Barta's bound for the Heisenberg model on a Möbius ladder with 9 rungs

For 18 spins 1/2, H = Σ Sᵢ·Sⱼ over 27 bonds: the path 1–2–…–18, 1–10, 1–18, 2–11, 3–12, 4–13, 5–14, 6–15, 7–16, 8–17, 9–18. Bound the lowest energy E with total Sᶻ = 0, and the step from E to the lowest energy with Sᶻ = 1.

Bounds are rounded outwards (lower ones down, upper ones up) unless marked “about”. Errors and the step's range come from the printed bounds.

Rotating the sublattice {1,3,5,7,9,11,13,15,17} by π about z (Marshall) makes every exchange element −1/2, so E ≥ min Hψ/ψ for any ψ > 0 on the 48,620 configurations with 9 spins down. By Lieb–Mattis the ground state has spin (9 − 9)/2 = 0, so E is its energy. If a counts antiparallel bonds, ψ = 1 has Hψ/ψ = 6.75 − a. As a is at most 27 and averages 27×2×9×9/(18×17) = 243/17, −20.25 ≤ E ≤ −7.544.

Take ψ = tᵃ with t = 1.32. Exchanging an antiparallel bond's spins adds −½t^(the change in a) to the diagonal energy. The worst configuration at each a:
a | configurations | down spins of the worst | Hψ/ψ
27 | 2 | {1,3,5,7,9,11,13,15,17} | −6.75 − ½(27t⁻⁴) ≥ −11.197
23 | 108 | {1,3,5,7,8,9,11,13,15} | −4.75 − ½(t⁴ + 2 + 4t⁻² + 16t⁻⁴) ≥ −11.051
21 | 468 | {1,3,4,6,8,10,12,14,16} | −3.75 − ½(2t² + 4 + 6t⁻² + 9t⁻⁴) ≥ −10.697
19 | 2664 | {1,3,5…9,11,13} | −2.75 − ½(3t⁴ + 2 + 4t⁻² + 10t⁻⁴) ≥ −11.099
17 | 7992 | {1,3,5,7,8,10,12,14,16} | −1.75 − ½(2t² + 15) ≥ −10.993
15 | 15,300 | {1,2,5…9,12,13} | −0.75 − ½(3t⁴ + 12) ≥ −11.304
13 | 13,968 | {1,2,4…9,11} | 0.25 − ½(4t⁴ + 3t² + 3 + 3t⁻²) ≥ −10.797
11 | 6282 | {1…9} | 1.25 − ½(7t⁴ + 4) ≥ −11.376
9 | 1584 | {1,2,5,6,7,10,11,14,15} | 2.25 − ½(6t⁴ + 2t² + 1) ≥ −9.101
7 | 216 | {1…6,10,11,12} | 3.25 − ½(3t⁴ + 4t²) ≥ −4.789
5 | 36 | {1…5,10,11,12,13} | 4.25 − ½(2t⁴ + 2t² + 1) ≥ −1.029
So E ≥ −11.376. Raising t worsens the row a = 11, and lowering it a = 27. Numerically, those values of a hold 0.067% and 7.8% of the true state's weight.

For comparison, H is the sum of the stars of 3 bonds around {1,3,5,7,9,11,13,15,17}, with the minima −(3 + 2)/4, so E ≥ −9×1.25 = −11.25.

The eigenvector certifies −10.42842 ≤ E ≤ −10.42841. Barta's and Rayleigh's bounds, each optimized, with parameters counted after symmetry and errors relative to that upper end:
  tᵃ (1 parameter, 0.1 s): −11.251 (7.9%) and −9.973 (4.4%)
  a factor per bond (2 parameters, 0.1 s): −11.251 (7.9%) and −9.973 (4.4%)
  + pairs at distance 2 (4 parameters, 0.1 s): −11.251 (7.9%) and −10.172 (2.5%)
  + all pairs (8 parameters, 0.2 s): −10.875 (4.3%) and −10.314 (1.1%)
Rayleigh's best t is about 1.437, and at its unrounded value Barta's bound is about −15.7.

With 8 spins down, such functions give [−10.375, −9.836]. So by them alone the singlet–triplet gap lies between −10.375 + 10.314 = −0.061 and −9.836 + 10.875 = 1.039, which doesn't even show its sign. That sector's eigenvector certifies [−9.88864, −9.88863], and the two eigenvectors narrow the difference to [0.53977, 0.53979].